Delsarte–Yudin bounds for 22 particles on the sphere S² with the attractive–repulsive power law r⁴ − 8r

N = 22 classical particles lie on the unit sphere in ℝ³, and r is the chord between two. The energy E sums r⁴ − 8r over all 231 pairs, and E₀ is its minimum. Particles may coincide.

Bounds are rounded outwards (lower ones down, upper ones up). Gaps and the slack on the trial come from the printed bounds, and shares of the slack are rounded so that they add up.

Write r⁴ − 8r as f(t), with t = x·y = 1 − r²/2. The zonal polynomials of S² are P₁ = t, P₂ = (3t² − 1)/2, P₃ = (5t³ − 3t)/2, P₄ = (35t⁴ − 30t² + 3)/8, P₅ = (63t⁵ − 70t³ + 15t)/8, … By the addition theorem, each structure factor S_k = 1 + (1/11) Σ_pairs P_k(t) is a sum of squares. For h = Σ c_k P_k,
E = 242 c₀ − 11 h(1) + Σ_pairs (f − h) + 11 Σ_(k≥1) c_k S_k,
so E₀ ≥ 242 c₀ − 11 h(1) if h ≤ f and c₁, c₂, … ≥ 0. Numerically f = −5.33 − 1.60 P₁ + 4.19 P₂ + 0.711 P₃ + 0.416 P₄ + 0.274 P₅ + 0.194 P₆ + … The negative P₁ term rules out h = f.

Linear programs find h, and interval arithmetic proves h ≤ f. The dual optimum (uncertified) gives a particle w partners at each contact point t, and its first negative S_k shows the least degree worth trying next.
degree | t (w) with w ≥ 0.01 | f(t) | lower bound | next S_k ≤ −0.002 (k ≤ 30) | seconds
1 | 0.206 (21) | −7.56 | −1747 | S₂ = −8.2 | <0.01
2 | 0.549 (21) | −6.784 | −1567 | S₃ = −7.6 | 0.02
3 | 0.037 (10.1), 0.761 (10.9) | −7.393, −5.303 | −1457.0 | S₅ = −2.9 | 0.03
5 | 0.125 (11.7), 0.813 (9.3) | −7.521, −4.753 | −1454.3 | S₆ = −5.3 | 0.04
7 | −0.094 (6.5), 0.465 (8.6), 0.867 (5.9) | −7.046, −7.13, −4.055 | −1442.4 | S₈ = −1.2 | 0.03
9 | −0.166 (4.9), 0.294 (6.6), 0.672 (5.8), 0.901 (3.7) | −6.778, −7.512, −6.049, −3.521 | −1439.6 | S₁₂ = −2.2 | 0.04
12 | −0.193 (4.3), 0.196 (4.8), 0.497 (4.8), 0.758 (4.3), 0.914 (2.8) | −6.664, −7.559, −7.012, −5.331, −3.288 | −1439.1 | S₁₅ = −0.022 | 0.05
16 | −0.195 (4.2), 0.182 (4.6), 0.478 (4.9), 0.748 (4.4), 0.912 (2.9) | −6.656, −7.556, −7.084, −5.425, −3.325 | −1439.1 | S₂₀ = −0.76 | 0.06
30 | −0.188 (4.3), …, 0.454 (4.4), 0.578 (0.84), 0.759 (4.6), 0.918 (2.6) | −6.686, …, −7.167, −6.637, −5.322, −3.213 | −1439.1 | – | 0.1

The best of 300 descents has, numerically, the point group C7v and 4 kinds of site (7 + 7 + 7 + 1), with t from −0.482 to 0.926. Its S_k start 9.0, 0.54, 0.51, 0.63, 0.00097, 0.30. Its verified energy gives −1439.1 ≤ E₀ ≤ −1406.3. Random positions average −1232.0, so the correlation energy (the amount that the upper bound saves) is 174.3. Relative to the correlation energy, the gap is 195% at degree 1, 92% at 2, 29% at 3, 28% at 5, 21% at 7, 19% at 9, 19% at 12, 19% at 16 and 19% at 30.

A short certificate is exactly
h = −6.033 + 2.42 P₂ + 1.73 P₃ + 0.08 P₅ + 0.26 P₆,
with h ≤ f proved on 15 subintervals. It has h(1) = −1.543 against f(1) = 0, so E₀ ≥ −1443.1. Its slack on the trial is 36.8. From unrounded values, the S_k supply 68.4% of that, including S₂ (39.4%), S₃ (26.7%) and S₆ (2.3%). The table shares out the rest, assigning the trial's pairs to the nearest local minimum of f − h.
t | P₂, P₃, P₅, P₆ | f | h | pairs | share of slack
−0.09 | −0.488, 0.133, −0.162, −0.261 | −7.059 | −7.064 | 84 | 26.5%
0.46 | −0.183, −0.447, 0.173, 0.331 | −7.147 | −7.148 | 70 | 1.0%
0.867 | 0.628, 0.329, −0.219, −0.372 | −4.055 | −4.060 | 77 | 4.1%

The same h gives E₀ ≥ −3.0165N² + 0.7715N for every N.
N | lower | upper
20 | −1191.2 | −1161.2
21 | −1314.1 | −1280.9
22 | −1443.1 | −1406.3
23 | −1578.0 | −1537.7
24 | −1719.0 | −1675.0